A sum of squares for free fermions on an infinite chain of period three

The c are fermion operators, and n = c†c. The number of particles is free. H is the sum of h over all shifts of the site numbers by multiples of 3. Enclose the ground-state energy per cell, e₀, for
  (a) h = −2n₁ − 2n₂ − (c†₁c₂ + 2c†₂c₃ + c†₃c₄ + h.c.)
  (b) h = 2n₃ − (3c†₁c₂ + 3c†₂c₃ + 3c†₃c₄ + h.c.)

Bounds are rounded outwards (lower ones down, upper ones up). Percentages come from the rounded numbers as printed.

(a) The aim is to write the energy as a constant plus squares A†A, whose means cannot be negative. H is unchanged by complex conjugation and shifts. Average the ground state over the group that these generate, and write ≃ between operators that then have equal means. Then h ≃ −2n₁ − 2n₂ − 2c†₁c₂ − 4c†₂c₃ − 2c†₃c₄. Take
  A₁ = c₁ − 5c₂ + 8c₃ − 2c₄ + c₅
    A₁†A₁ = n₁ + 25n₂ + 64n₃ + 4n₄ + n₅ − (5c†₁c₂ − 8c†₁c₃ + 2c†₁c₄ − c†₁c₅ + 40c†₂c₃ − 10c†₂c₄ + 5c†₂c₅ + 16c†₃c₄ − 8c†₃c₅ + 2c†₄c₅ + h.c.) ≃ 5n₁ + 26n₂ + 64n₃ − 14c†₁c₂ + 16c†₁c₃ − 4c†₁c₄ + 2c†₁c₅ − 80c†₂c₃ + 20c†₂c₄ − 10c†₂c₅ − 32c†₃c₄ + 16c†₃c₅
  A₂ = 2c†₁ + 9c†₂ + 5c†₃
    A₂†A₂ = 110 − 4n₁ − 81n₂ − 25n₃ − (18c†₁c₂ + 10c†₁c₃ + 45c†₂c₃ + h.c.) ≃ 110 − 4n₁ − 81n₂ − 25n₃ − 36c†₁c₂ − 20c†₁c₃ − 90c†₂c₃
  A₃ = c†₃ + 3c†₄ + c†₅
    A₃†A₃ = 11 − n₃ − 9n₄ − n₅ − (3c†₃c₄ + c†₃c₅ + 3c†₄c₅ + h.c.) ≃ 11 − 9n₁ − n₂ − n₃ − 6c†₁c₂ − 6c†₃c₄ − 2c†₃c₅
  A₄ = c†₁ − 5c†₂ − 4c†₃ − 2c†₄ + c†₅
    A₄†A₄ = 47 − n₁ − 25n₂ − 16n₃ − 4n₄ − n₅ + (5c†₁c₂ + 4c†₁c₃ + 2c†₁c₄ − c†₁c₅ − 20c†₂c₃ − 10c†₂c₄ + 5c†₂c₅ − 8c†₃c₄ + 4c†₃c₅ + 2c†₄c₅ + h.c.) ≃ 47 − 5n₁ − 26n₂ − 16n₃ + 14c†₁c₂ + 8c†₁c₃ + 4c†₁c₄ − 2c†₁c₅ − 40c†₂c₃ − 20c†₂c₄ + 10c†₂c₅ − 16c†₃c₄ + 8c†₃c₅
Let W = 3A₁†A₁ + 4A₂†A₂ + 36A₃†A₃ + 3A₄†A₄, and compare it with the energy term by term:
operator | coefficient in W | in 180h
c†₁c₂ | 3·(−14) + 4·(−36) + 36·(−6) + 3·14 = −360 | −360
c†₂c₃ | 3·(−80) + 4·(−90) + 3·(−40) = −720 | −720
c†₃c₄ | 3·(−32) + 36·(−6) + 3·(−16) = −360 | −360
n₁ | 3·5 + 4·(−4) + 36·(−9) + 3·(−5) = −340 | −360
n₂ | 3·26 + 4·(−81) + 36·(−1) + 3·(−26) = −360 | −360
c†₁c₃ | 3·16 + 4·(−20) + 3·8 = −8 | 0
c†₁c₄ | 3·(−4) + 3·4 = 0 | 0
c†₁c₅ | 3·2 + 3·(−2) = 0 | 0
c†₂c₄ | 3·20 + 3·(−20) = 0 | 0
c†₂c₅ | 3·(−10) + 3·10 = 0 | 0
n₃ | 3·64 + 4·(−25) + 36·(−1) + 3·(−16) = 8 | 0
c†₃c₅ | 3·16 + 36·(−2) + 3·8 = 0 | 0
1 | 4·110 + 36·11 + 3·47 = 977 | 0
So 180h ≃ W − 977 − 20n₁ − 8n₃ + 8c†₁c₃. As ⟨W⟩ ≥ 0 and products of n's have means in [0, 1] and the other terms in [−½, ½], e₀ ≥ (−977 − 20 − 8 − 4)/180 = −1009/180 ≥ −5.6056.

For an upper bound, take the state (unnormalized; a ket lists its sites' occupations, and its own creation operators stand in the order of those sites), repeated every three sites:
  2|110⟩ + 7|101⟩ + 4|011⟩ on sites 2, 3 and 4, with ⟨c†₂c₃⟩ = 28/69, ⟨c†₃c₄⟩ = 14/69, ⟨n₄⟩ = 65/69, ⟨n₂⟩ = 53/69
The blocks are created one after another. Between two of them, hopping has mean 0, and densities are independent. This gives −4·(28/69) − 2·(14/69) = −140/69 from the hopping and −2·(65/69) − 2·(53/69) = −236/69 from the site terms. So ⟨h⟩ = −376/69 ≤ −5.4492.

Hence −5.6056 ≤ e₀ ≤ −5.4492, a gap of 7.7% of the energy that the trial state gains by hopping (2.029). A ring of 12 sites gives −5.523 (uncertified).

(b) Average as before. Then h ≃ 2n₃ − 6c†₁c₂ − 6c†₂c₃ − 6c†₃c₄. Take
  A₁ = 5c₁ − 9c₂ + 11c₃ − 4c₄
    A₁†A₁ = 25n₁ + 81n₂ + 121n₃ + 16n₄ − (45c†₁c₂ − 55c†₁c₃ + 20c†₁c₄ + 99c†₂c₃ − 36c†₂c₄ + 44c†₃c₄ + h.c.) ≃ 41n₁ + 81n₂ + 121n₃ − 90c†₁c₂ + 110c†₁c₃ − 40c†₁c₄ − 198c†₂c₃ + 72c†₂c₄ − 88c†₃c₄
  A₂ = c₁ − 3c₃ + 3c₄ − 2c₅
    A₂†A₂ = n₁ + 9n₃ + 9n₄ + 4n₅ − (3c†₁c₃ − 3c†₁c₄ + 2c†₁c₅ + 9c†₃c₄ − 6c†₃c₅ + 6c†₄c₅ + h.c.) ≃ 10n₁ + 4n₂ + 9n₃ − 12c†₁c₂ − 6c†₁c₃ + 6c†₁c₄ − 4c†₁c₅ − 18c†₃c₄ + 12c†₃c₅
  A₃ = 2c₁ + c₂ − 2c₃ + 3c₅ − 2c₆
    A₃†A₃ = 4n₁ + n₂ + 4n₃ + 9n₅ + 4n₆ + (2c†₁c₂ − 4c†₁c₃ + 6c†₁c₅ − 4c†₁c₆ − 2c†₂c₃ + 3c†₂c₅ − 2c†₂c₆ − 6c†₃c₅ + 4c†₃c₆ − 6c†₅c₆ + h.c.) ≃ 4n₁ + 10n₂ + 8n₃ + 4c†₁c₂ − 8c†₁c₃ + 12c†₁c₅ − 8c†₁c₆ − 16c†₂c₃ + 6c†₂c₅ − 4c†₂c₆ − 12c†₃c₅ + 8c†₃c₆
  A₄ = 2c†₁ + 5c†₂ + 3c†₃ − 2c†₅ − c†₆
    A₄†A₄ = 43 − 4n₁ − 25n₂ − 9n₃ − 4n₅ − n₆ − (10c†₁c₂ + 6c†₁c₃ − 4c†₁c₅ − 2c†₁c₆ + 15c†₂c₃ − 10c†₂c₅ − 5c†₂c₆ − 6c†₃c₅ − 3c†₃c₆ + 2c†₅c₆ + h.c.) ≃ 43 − 4n₁ − 29n₂ − 10n₃ − 20c†₁c₂ − 12c†₁c₃ + 8c†₁c₅ + 4c†₁c₆ − 34c†₂c₃ + 20c†₂c₅ + 10c†₂c₆ + 12c†₃c₅ + 6c†₃c₆
  A₅ = 2c†₂ + 4c†₃ + 6c†₄ + 4c†₅ + c†₆
    A₅†A₅ = 73 − 4n₂ − 16n₃ − 36n₄ − 16n₅ − n₆ − (8c†₂c₃ + 12c†₂c₄ + 8c†₂c₅ + 2c†₂c₆ + 24c†₃c₄ + 16c†₃c₅ + 4c†₃c₆ + 24c†₄c₅ + 6c†₄c₆ + 4c†₅c₆ + h.c.) ≃ 73 − 36n₁ − 20n₂ − 17n₃ − 48c†₁c₂ − 12c†₁c₃ − 24c†₂c₃ − 24c†₂c₄ − 16c†₂c₅ − 4c†₂c₆ − 48c†₃c₄ − 32c†₃c₅ − 8c†₃c₆
Let W = A₁†A₁ + 7A₂†A₂ + A₃†A₃ + 2A₄†A₄ + 3A₅†A₅:
operator | in W | in 60h
c†₁c₂ | −90 + 7·(−12) + 4 + 2·(−20) + 3·(−48) = −354 | −360
c†₂c₃ | −198 − 16 + 2·(−34) + 3·(−24) = −354 | −360
c†₃c₄ | −88 + 7·(−18) + 3·(−48) = −358 | −360
n₃ | 121 + 7·9 + 8 + 2·(−10) + 3·(−17) = 121 | 120
n₁ | 41 + 7·10 + 4 + 2·(−4) + 3·(−36) = −1 | 0
c†₁c₃ | 110 + 7·(−6) − 8 + 2·(−12) + 3·(−12) = 0 | 0
c†₁c₄ | −40 + 7·6 = 2 | 0
n₂ | 81 + 7·4 + 10 + 2·(−29) + 3·(−20) = 1 | 0
c†₂c₄ | 72 + 3·(−24) = 0 | 0
c†₁c₅ | 7·(−4) + 12 + 2·8 = 0 | 0
c†₃c₅ | 7·12 − 12 + 2·12 + 3·(−32) = 0 | 0
c†₁c₆ | −8 + 2·4 = 0 | 0
c†₂c₅ | 6 + 2·20 + 3·(−16) = −2 | 0
c†₂c₆ | −4 + 2·10 + 3·(−4) = 4 | 0
c†₃c₆ | 8 + 2·6 + 3·(−8) = −4 | 0
1 | 2·43 + 3·73 = 305 | 0
So 60h ≃ W − 305 + n₁ − n₂ − n₃ − 6c†₁c₂ − 2c†₁c₄ − 6c†₂c₃ + 2c†₂c₅ − 4c†₂c₆ − 2c†₃c₄ + 4c†₃c₆. Thus e₀ ≥ (−305 − 1 − 1 − 3 − 1 − 3 − 1 − 2 − 1 − 2)/60 = −16/3 ≥ −5.3334.

For an upper bound, take the product, repeated every six sites:
  4|10⟩ + 3|01⟩ on sites 2 and 3, with ⟨c†₂c₃⟩ = 12/25, ⟨n₃⟩ = 9/25
  2|1100⟩ + 4|1010⟩ + 5|1001⟩ + 4|0110⟩ + 6|0101⟩ + 2|0011⟩ on sites 4, 5, 6 and 7, with ⟨c†₄c₅⟩ = 46/101, ⟨c†₅c₆⟩ = 20/101, ⟨c†₆c₇⟩ = 44/101, ⟨n₆⟩ = 36/101
For two cells, this gives −6·(12/25) − 6·(46/101) − 6·(20/101) − 6·(44/101) = −23772/2525 from the hopping and 2·(9/25) + 2·(36/101) = 3618/2525 from the site terms. So per cell ⟨h⟩ ≤ −3.9908.

Hence −5.3334 ≤ e₀ ≤ −3.9908, a gap of 29% of the energy that the trial state gains by hopping (4.707 per cell). A ring of 12 sites gives −4.872.